Consistent marginals for the spin-½ XYZ J₁–J₂ chain

Each site n ∈ ℤ has a spin Sₙ of length ½ (ħ = 1), and

H = Σₙ [SˣₙSˣₙ₊₁ + 0.25 SʸₙSʸₙ₊₁ − 0.5 SᶻₙSᶻₙ₊₁ + 0.5 SˣₙSˣₙ₊₂ + 0.125 SʸₙSʸₙ₊₂ − 0.25 SᶻₙSᶻₙ₊₂].

Bound the ground-state energy per site, e, by requiring a cluster's density matrix to look translation invariant.

Gaps and percentages come from the printed, rounded numbers.

On S₁…S₄, sharing each term equally among its copies gives

K = (1/3) (Sˣ₁Sˣ₂ + Sˣ₂Sˣ₃ + Sˣ₃Sˣ₄) + (1/12) (Sʸ₁Sʸ₂ + Sʸ₂Sʸ₃ + Sʸ₃Sʸ₄) − (1/6) (Sᶻ₁Sᶻ₂ + Sᶻ₂Sᶻ₃ + Sᶻ₃Sᶻ₄) + (1/4) (Sˣ₁Sˣ₃ + Sˣ₂Sˣ₄) + (1/16) (Sʸ₁Sʸ₃ + Sʸ₂Sʸ₄) − (1/8) (Sᶻ₁Sᶻ₃ + Sᶻ₂Sᶻ₄),

whose translates add up to H. The sectors of K begin at −0.25712 for even parity of the number of steps down from all spins up and −0.215 for odd. So e ≥ −0.2572 (bounds are verified and rounded outwards). Averaged over translations, the true state has the same reduced density matrix (marginal) on S₁S₂S₃ and S₂S₃S₄, and minimizing ⟨K⟩ under that condition raises the bound to −0.2311. To see what matters, each row below requires one more operator to have the same mean on all its copies in the cluster. Each was picked for its gain and simplicity, from up to 13 tried at that step.

operator | copies' means in the previous optimal density matrix | e ≥ | part of the full gain so far
SˣₙSˣₙ₊₁ | −0.19, 0.11, −0.19 | −0.2311 | 100%

The multipliers of these conditions add terms that cancel between translates. Rounded, they give the certificate

K′ = 0.25 Sˣ₁Sˣ₂ + 0.5 Sˣ₂Sˣ₃ + 0.25 Sˣ₃Sˣ₄ + 0.0625 Sʸ₁Sʸ₂ + 0.125 Sʸ₂Sʸ₃ + 0.0625 Sʸ₃Sʸ₄ − 0.125 Sᶻ₁Sᶻ₂ − 0.25 Sᶻ₂Sᶻ₃ − 0.125 Sᶻ₃Sᶻ₄ + 0.25 Sˣ₁Sˣ₃ + 0.25 Sˣ₂Sˣ₄ + 0.0625 Sʸ₁Sʸ₃ + 0.0625 Sʸ₂Sʸ₄ − 0.125 Sᶻ₁Sᶻ₃ − 0.125 Sᶻ₂Sᶻ₄.

The sectors of K′ begin at (3 − 6√3)/32 ≈ −0.23101 for even parity and −0.166 for odd. So e ≥ −0.2311.

Matrix-product states of bond dimension χ give e ≤ −0.2133 (χ = 2) and −0.2155 (χ = 4 to 32). The best product state found has −0.1875, so the correlation energy is about 0.0280. The table's three lower bounds impose no condition, equal means for the terms of H, and equal marginals. The gap from the third to −0.2155 is given relative to the correlation energy.

cluster | states | no condition | terms of H | marginals | gap | time
S₁S₂S₃ | 8 | −0.2311 | −0.2311 | −0.2311 | 56% | 0.03 s
S₁…S₄ | 16 | −0.2572 | −0.2311 | −0.2311 | 56% | 0.03 s
S₁…S₅ | 32 | −0.229 | −0.2206 | −0.2203 | 17% | 0.03 s
S₁…S₆ | 64 | −0.233 | −0.2203 | −0.2203 | 17% | 0.06 s
S₁…S₇ | 128 | −0.2247 | −0.2173 | −0.2168 | 4.6% | 0.4 s

Hence −0.2168 ≤ e ≤ −0.2155. The lower bound comes from the marginals on S₁…S₇, by a separate certificate that is not printed. On S₁…S₇, operators outside H close 28% of the gap left at −0.2173.

uncertified mean | optimum on 4 spins | on 7 | trial state
SˣₙSˣₙ₊₁ | −0.061 | −0.070 | −0.064
SʸₙSʸₙ₊₁ | 0.083 | 0.074 | 0.068
SᶻₙSᶻₙ₊₁ | 0.228 | 0.227 | 0.228
SˣₙSˣₙ₊₂ | −0.061 | −0.006 | −0.009
SʸₙSʸₙ₊₂ | 0.083 | 0.019 | 0.017
SᶻₙSᶻₙ₊₂ | 0.228 | 0.206 | 0.210

The optimum has entropy under 0.01 bits on S₁…S₄ but 1.00 on S₁S₂S₃, a drop that no translation-invariant state can have. On S₁…S₇ the drop is 0.21 bits.

With coefficient g on O = SᶻₙSᶻₙ₊₂, equal marginals within S₁…S₆ and freshly optimized trial states with χ ≤ 16 give:

g | e ≥ | e ≤ | product state | gap | ⟨O⟩ at the optimum | in the trial state
−0.125 | −0.1958 | −0.1906 | −0.1622 | 18% | 0.185 | 0.186
−0.25 | −0.2203 | −0.2155 | −0.1875 | 17% | 0.205 | 0.210
−0.375 | −0.2467 | −0.2426 | −0.2188 | 17% | 0.217 | 0.223
−0.5 | −0.2744 | −0.2709 | −0.2500 | 17% | 0.225 | 0.230
−0.75 | −0.3320 | −0.3294 | −0.3125 | 15% | 0.234 | 0.237